Casimir inequalities for a spin-1 Heisenberg strip with four sites, one triangle, one square and one pendant spin per cell

Each cell n ∈ ℤ has spins aₙ, bₙ, cₙ and dₙ of length 1 (ħ = 1), and

H = Σₙ [4 (aₙ·bₙ + bₙ·aₙ₊₁ + cₙ·dₙ + cₙ·bₙ₊₁) + 3 (aₙ·cₙ + bₙ·cₙ)].

Bound the ground-state energy per cell, e, in exact rationals by adding angular momenta.

Bounds and percentage ranges are rounded outwards (lower ends down, upper ends up). The gap and percentages come from the printed bounds.

Averaged over n, let x = ⟨aₙ·bₙ⟩, y = ⟨aₙ·cₙ⟩, z = ⟨bₙ·cₙ⟩, u = ⟨bₙ·aₙ₊₁⟩, v = ⟨cₙ·dₙ⟩ and w = ⟨cₙ·bₙ₊₁⟩, so that e = 4x + 3y + 3z + 4u + 4v + 4w. A block here is two groups of spins, with one coupling inside each and one between them. The pairs in a group of total length A add up to [A(A + 1) − Σs(s + 1)]/2, and groups of lengths A ≥ B have a scalar product in [−B(A + 1), AB]. A block's lowest level is a linear inequality on the means, and a linear program combines these.

Single bonds give x ≥ −2, y ≥ −2, z ≥ −2, u ≥ −2, v ≥ −2 and w ≥ −2, so e ≥ −8 − 6 − 6 − 8 − 8 − 8 = −44.

Blocks of three spins:
- (a₁ + b₁ + c₁)² ≥ 0 puts its three pairs' sum at or above (0 − 3×2)/2, so x + y + z ≥ −3 (the last optimum had −6).
- b₁·(a₁ + a₂) ≥ −1×(2 + 1), so x + u ≥ −3 (was −4).
- c₁·(d₁ + b₂) ≥ −1×(2 + 1), so v + w ≥ −3 (was −4).
Then e = 3(x + y + z) + (x + u) + 3u + 4(v + w) ≥ −9 − 3 − 6 − 12 = −30. An optimal point is x = −1, y = −1, z = −1, u = −2, v = −2, w = −1. Such blocks of four, five or six gain nothing in x, y, z, u, v and w alone.

Bring in the uncoupled p = ⟨cₙ·aₙ₊₁⟩ and q = ⟨aₙ·aₙ₊₁⟩, which must cancel in the end:
- With a₁ + c₁ + a₂ of length 0, 1, 2 or 3, 2 b₁·(a₁ + c₁ + a₂) + a₁·c₁ + a₁·a₂ + c₁·a₂ is at least 0 − 3 = −3, −4 − 2 = −6, −6 + 0 = −6 or −8 + 3 = −5, so 2x + y + 2z + 2u + p + q ≥ −6.
- With a₁ + c₁ of length 0, 1 or 2, −a₂·(a₁ + c₁) + a₁·c₁ is at least 0 − 2 = −2, −1 − 1 = −2 or −2 + 1 = −1, so y − p − q ≥ −2.
Then e = (3/2)(2x + y + 2z + 2u + p + q) + (x + u) + (3/2)(y − p − q) + 4(v + w) ≥ −9 − 3 − 3 − 12 = −27. An optimal point is x = −1, y = −1, z = 0, u = −2, v = −2, w = −1, p = 0, q = 1.

Bring in the uncoupled r = ⟨bₙ·bₙ₊₁⟩ and t = ⟨bₙ·cₙ₊₁⟩, which must cancel in the end:
- With a₁ + c₁ + a₂ of length 0, 1, 2 or 3, 3 b₁·(a₁ + c₁ + a₂) + a₁·c₁ + a₁·a₂ + c₁·a₂ is at least 0 − 3 = −3, −6 − 2 = −8, −9 + 0 = −9 or −12 + 3 = −9, so 3x + y + 3z + 3u + p + q ≥ −9.
- With b₁ + b₂ + c₂ of length 0, 1, 2 or 3, 3 a₂·(b₁ + b₂ + c₂) + b₁·b₂ + b₁·c₂ + b₂·c₂ is at least 0 − 3 = −3, −6 − 2 = −8, −9 + 0 = −9 or −12 + 3 = −9, so 3x + 3y + z + 3u + r + t ≥ −9.
- With a₁ + c₁ of length 0, 1 or 2, −2 a₂·(a₁ + c₁) + a₁·c₁ is at least 0 − 2 = −2, −2 − 1 = −3 or −4 + 1 = −3, so y − 2p − 2q ≥ −3.
- With b₂ + c₂ of length 0, 1 or 2, −2 b₁·(b₂ + c₂) + b₂·c₂ is at least 0 − 2 = −2, −2 − 1 = −3 or −4 + 1 = −3, so z − 2r − 2t ≥ −3.
Then e = (2/3)(3x + y + 3z + 3u + p + q) + (2/3)(3x + 3y + z + 3u + r + t) + (1/3)(y − 2p − 2q) + (1/3)(z − 2r − 2t) + 4(v + w) ≥ −6 − 6 − 1 − 1 − 12 = −26. An optimal point is x = −1, y = −1, z = −1, u = −1, v = −1, w = −2, p = 1, q = 0, r = 1, t = 0.

All two-group blocks of up to six among seven consecutive spins (ordered a₁, b₁, c₁, d₁, a₂, …), with 24 unknowns, stay at −26. The uncoupled p, q, r and t were picked with hindsight, by trying subsets of the means in this program's certificate.

From above, take products of blocks in which two groups at full length are coupled to their least total spin. The projection theorem gives the moments, and a bond between blocks has their product. Periods of 1 and 2 cells were searched.
- Single spins, repeated every cell: point a₁, c₁ up and b₁, d₁ down. Then x = −1, y = 1, z = −1, u = −1, v = −1 and w = −1, so e ≤ −16.
- Pairs: nothing lower was found.
- Up to five spins, repeated every two cells: couple c₁ + a₂ + a₃ (spin 3) with d₁ + b₂ (spin 2) to total spin 1, pointing up, so that, for example, ⟨c₁·d₁⟩ = −4/3, ⟨cᶻ₁⟩ = 2/3 and ⟨dᶻ₁⟩ = −1/2; couple d₂ + b₃ (spin 2) with c₂ to total spin 1, pointing down, so that, for example, ⟨c₂·d₂⟩ = −3/2, ⟨dᶻ₂⟩ = −3/4 and ⟨cᶻ₂⟩ = 1/2. Then x = (−1/2 − 4/3)/2 = −11/12, y = (4/9 + 1/3)/2 = 7/18, z = (−1/2 − 1/4)/2 = −3/8, u = (−1/2 − 4/3)/2 = −11/12, v = (−4/3 − 3/2)/2 = −17/12 and w = (−4/3 − 3/2)/2 = −17/12, so e ≤ −149/8 = −18.625.

Numerically, weighted clusters of 8 spins certify e ≥ −23.458 (0.1 s for the best cluster tried), and a matrix-product state of bond dimension 32 certifies e ≤ −22.533 (1 s). The gap between the rational bounds −26 and −149/8 is 7.375, about 33% of |e| ≈ 22.533. By the numerical bounds, the rational lower bound's own error is 34 to 48% of that gap.

The matrix-product state has x = −0.951, y = −0.061, z = −0.619, u = −1.419, v = −1.681, w = −1.072, p = 0.616, q = 0.634, r = 0.627 and t = −0.003 (uncertified). Its excess over −26, which includes its own error, is the sum of each inequality's slack times its multiplier:

inequality | slack | multiplier | product
3x + y + 3z + 3u + p + q ≥ −9 | 1.222 | 2/3 | 0.815
3x + 3y + z + 3u + r + t ≥ −9 | 1.712 | 2/3 | 1.141
y − 2p − 2q ≥ −3 | 0.439 | 1/3 | 0.146
z − 2r − 2t ≥ −3 | 1.133 | 1/3 | 0.378
v + w ≥ −3 | 0.247 | 4 | 0.988

These products, from the rounded means, add up to 3.468.

With coupling J on the x, u, v and w bonds, e = Jx + 3y + 3z + Ju + Jv + Jw. Keep to coupled pairs. Other blocks then matter too, and give y + z ≥ −3, x + 2y + 2z ≥ −5, z + u ≥ −3, y + u ≥ −3, y + z + v ≥ −4, y + z + w ≥ −4, z + u + w ≥ −4 and y + z + v + w ≥ −5.

J | optimal x, y, z, u, v, w | e ≥
0 to 6/7 | 1, −3/2, −3/2, −3/2, −1, −1 | −9 − (5/2)J
6/7 to 12 | −1, −1, −1, −2, −2, −1 | −6 − 6J